Rabi model with a Stark term and a Kerr term: fourth level of a sector

A doublet (σz = ±1, σ₊ = σ₋† = |↑⟩⟨↓|) couples to an untruncated oscillator a. In units of a's quantum,
H = a†a + σz − 0.25σz a†a + 0.25a†²a² + 1.5(a + a†)(σ₊ + σ₋).
Enclose the fourth-lowest eigenvalue E among the states that H connects to |0,↓⟩ (no quanta).

Bounds are rounded outwards (lower ones down, upper ones up). Gaps come from the printed numbers.

aσ₊ annihilates |0,↓⟩, and a†σ₊ and a†σ₋ alternately generate |0,↓⟩, |1,↑⟩, |2,↓⟩, |3,↑⟩, |4,↓⟩, …. In this chain d(n) = ⟨n|H|n⟩ and β(n) = ⟨n−1|H|n⟩², counting sites from 0.
|2j,↓⟩: d(2j) = 2j − 1 + 0.25(2j) + 0.25(2j)(2j−1) = j² + 2j − 1, β(2j) = 2.25(2j).
|2j+1,↑⟩: d(2j+1) = (2j+1) + 1 − 0.25(2j+1) + 0.25(2j+1)(2j) = j² + 2j + 1.75, β(2j+1) = 2.25(2j+1).
Thus d = −1, 1.75, 2, 4.75, 7, 9.75, 14, 16.75, … and β = 0, 2.25, 4.5, 6.75, 9, 11.25, 13.5, 15.75, ….

For any weight q > 0, a link can lower the energy by at most qψ(n)² + (β/q)ψ(n−1)², by a completed square. So H ≥ diag R, with R(n) = d(n) − q(n) − β(n+1)/q(n+1) and q(0) = 0. For the tail, q(2j) = 2j and q(2j+1) = 0.625(2j+1) give
R(2j) = j² + 2j − 1 − 2j − 3.6 = j² − 4.6,
R(2j+1) = j² + 2j + 1.75 − 0.625(2j+1) − 2.25 = j² + 0.75j − 1.125.
Beyond site 9, R(n) ≥ R(10) = 20.4 ≥ x = 4.197, so there the pivots of H − x, eliminated inwards by p(n) = d(n) − x − β(n+1)/p(n+1), are at least q(n). From q(10) = 10, rounding down:
p(9): 21.553 − 22.5/10 → 19.303
p(8): 18.803 − 20.25/19.303 → 17.753
p(7): 12.553 − 18/17.753 → 11.539
p(6): 9.803 − 15.75/11.539 → 8.438
p(5): 5.553 − 13.5/8.438 → 3.953
p(4): 2.803 − 11.25/3.953 → −0.043
p(3): 0.553 + 9/0.043 → 209.855
p(2): −2.197 − 6.75/209.855 → −2.23
p(1): −2.447 + 4.5/2.23 → −0.43
p(0): −5.197 + 2.25/0.43 → 0.035
With three negative pivots, Sylvester's law of inertia allows at most three levels below x, so E ≥ 4.197.

Cutting the chain after site 9 can only raise each level (Ritz). At x = 4.199, rounding up:
p(9): 21.551 → 21.551
p(8): 18.801 − 20.25/21.551 → 17.862
p(7): 12.551 − 18/17.862 → 11.544
p(6): 9.801 − 15.75/11.544 → 8.437
p(5): 5.551 − 13.5/8.437 → 3.951
p(4): 2.801 − 11.25/3.951 → −0.046
p(3): 0.551 + 9/0.046 → 196.204
p(2): −2.199 − 6.75/196.204 → −2.233
p(1): −2.449 + 4.5/2.233 → −0.433
p(0): −5.199 + 2.25/0.433 → −0.002
Four are negative, so E < 4.199.

Likewise, with more digits and enough sites to converge, for levels 1 to 5:
level | uncoupled | lower | upper
1 | −1 | −2.0277 | −2.0276
2 | 1.75 | −0.4746 | −0.4745
3 | 2 | 2.1841 | 2.1842
4 | 4.75 | 4.1984 | 4.1985
5 | 7 | 6.8227 | 6.8228
Levels 1 and 2 stay at least 1.55 apart.

Levels 3 to 5 have the mean spacing D ≈ 2.32. Each row is a separate certificate, whose pivots keep more digits than the worked ones.
last site kept | lower (pivots) | upper (chain cut there) | gap/D | time
3 | −0.60 (tail) | 6.62 | 3.1 | 4 ms
4 | 4.02 | 5.00 | 0.42 | 5 ms
6 | 4.10 | 4.24 | 0.060 | 4 ms
7 | 4.1937 | 4.2016 | 0.0034 | 4 ms
9 | 4.198454 | 4.198476 | 9.5e-6 | 4 ms
11 | 4.198468613 | 4.198468627 | 6.0e-9 | 4 ms
(tail): set by the least R further out.

The uncertified eigenvector's largest weights are 31% on |1,↑⟩, 28% on |2,↓⟩ and 21% on |4,↓⟩, with ⟨a†a⟩ ≈ 2.63 and ⟨σz⟩ ≈ −0.079.